Two unequal rooms joined by three doors

The hard box 0 < x < 11, 0 < y < 6 has a thin hard wall at x = 7, open for 0 < y < 1, 2 < y < 4 and 5 < y < 6. Bound the lowest levels of the continuum −∇².

Bounds, including those on the lowest level's shift, are rounded outwards (lower ones down, upper ones up). Gaps, percentages and the shift come from the printed numbers.

Without the wall, the first levels are 157π²/4356 = 0.3557 and 265π²/4356 = 0.6004. With the doors shut, the first is 85π²/1764 = 0.475576. At energy E, the mode sin qy with q = mπ/6 has κ = √(q² − E), and with unit value at the wall and zero at both ends, its slope drops there by D = κ(coth 7κ + coth 4κ).

Weinstein's method lowers the levels by relaxing ψ = 0 on the wall to the single condition ∫gψ dy = 0. Take g = 5 on (1, 1.25), 4 on (1.25, 1.75), 12 on (1.75, 2), 12 on (4, 4.25), 4 on (4.25, 4.75) and 5 on (4.75, 5), so that G = ∫g sin qy dy = [5 cos(q) − cos(5q/4) + 8 cos(7q/4) − 12 cos(2q) + 12 cos(4q) − 8 cos(17q/4) + cos(19q/4) − 5 cos(5q)]/q. At E = 0.454:

m | κ | D | G | G²/D ≤
1 | 0.42408i | −2.480 | 9.194 | −34.08
3 | 1.419 | 2.838 | 6.356 | 14.24
5 | 2.530 | 5.060 | −7.932 | 12.44
7 | 3.6027 | 7.205 | −1.238 | 0.22
9 | 4.664 | 9.328 | 3.402 | 1.25
11 | 5.720 | 11.44 | −2.995 | 0.79
13 | 6.773 | 13.55 | 1.553 | 0.18
15 | 7.825 | 15.65 | 4.071 | 1.06
17 | 8.876 | 17.75 | −4.133 | 0.97
19 | 9.926 | 19.85 | −2.066 | 0.22

The modes that the table skips have G = 0. The later terms add at most 1.42, for a total of at most −1.29. A negative total means that the constraint removes the one level below E, so λ₁ ≥ 0.454. From above, let ψ solve −∇²ψ = Eψ in each room. Across the doors it is piecewise linear, with 0 at the ends and 1 at 0.5, 5 at 2.5, 6 at 3, 5 at 3.5 and 1 at 5.5. Its transform is F = [4 sin(q/2) − 2 sin(q) − 10 sin(2q) + 8 sin(5q/2) + 4 sin(3q) + 8 sin(7q/2) − 10 sin(4q) − 2 sin(5q) + 4 sin(11q/2)]/q². At E = 0.46:

m | κ | D | F | F²D ≤
1 | 0.431097i | −3.528 | 8.042 | −228.1
3 | 1.417 | 2.834 | −5.535 | 86.9
5 | 2.5286 | 5.057 | 4.551 | 104.8
7 | 3.602 | 7.204 | −0.555 | 2.3
9 | 4.6633 | 9.327 | 0.106 | 0.2
11 | 5.720 | 11.44 | 0.990 | 11.3
13 | 6.773 | 13.55 | −0.709 | 6.9
15 | 7.825 | 15.65 | −0.038 | 0.1
17 | 8.875 | 17.75 | 0.094 | 0.2
19 | 9.925 | 19.85 | −0.315 | 2.0

The modes that the table skips have F = 0. The later terms add at most 2.5, for a total of at most −10.9. This has the sign of ∫|∇ψ|² − Eψ², so λ₁ ≤ 0.46. With several functions of each kind the sums become matrices, whose negative eigenvalues count the levels. The first row below starts afresh, with a constant g on each piece of wall and a single hat function in each door, and later rows subdivide these, most finely near the wall's tips.

functions g, ψ | λ₁ | λ₂ | λ₃ | λ₄ | λ₁'s gap/shift | time
2, 3 | 0.451 to 0.463 | 0.761 to 0.815 | 1.030 to 1.044 | 1.293 to 1.297 | 62% | 0.1 s
8, 9 | 0.4547 to 0.4576 | 0.778 to 0.792 | 1.034 to 1.038 | 1.293 to 1.295 | 15% | 0.1 s
16, 19 | 0.45578 to 0.45652 | 0.7826 to 0.7861 | 1.035 to 1.037 | 1.293 to 1.295 | 3.8% | 0.2 s
36, 43 | 0.456105 to 0.456168 | 0.7841 to 0.7845 | 1.035 to 1.036 | 1.293 to 1.294 | 0.32% | 0.6 s

The shift of λ₁ from the shut room is 0.01940 to 0.01948, and the table divides by the first. That is 16% of what removing the wall would give, with 67% of it open.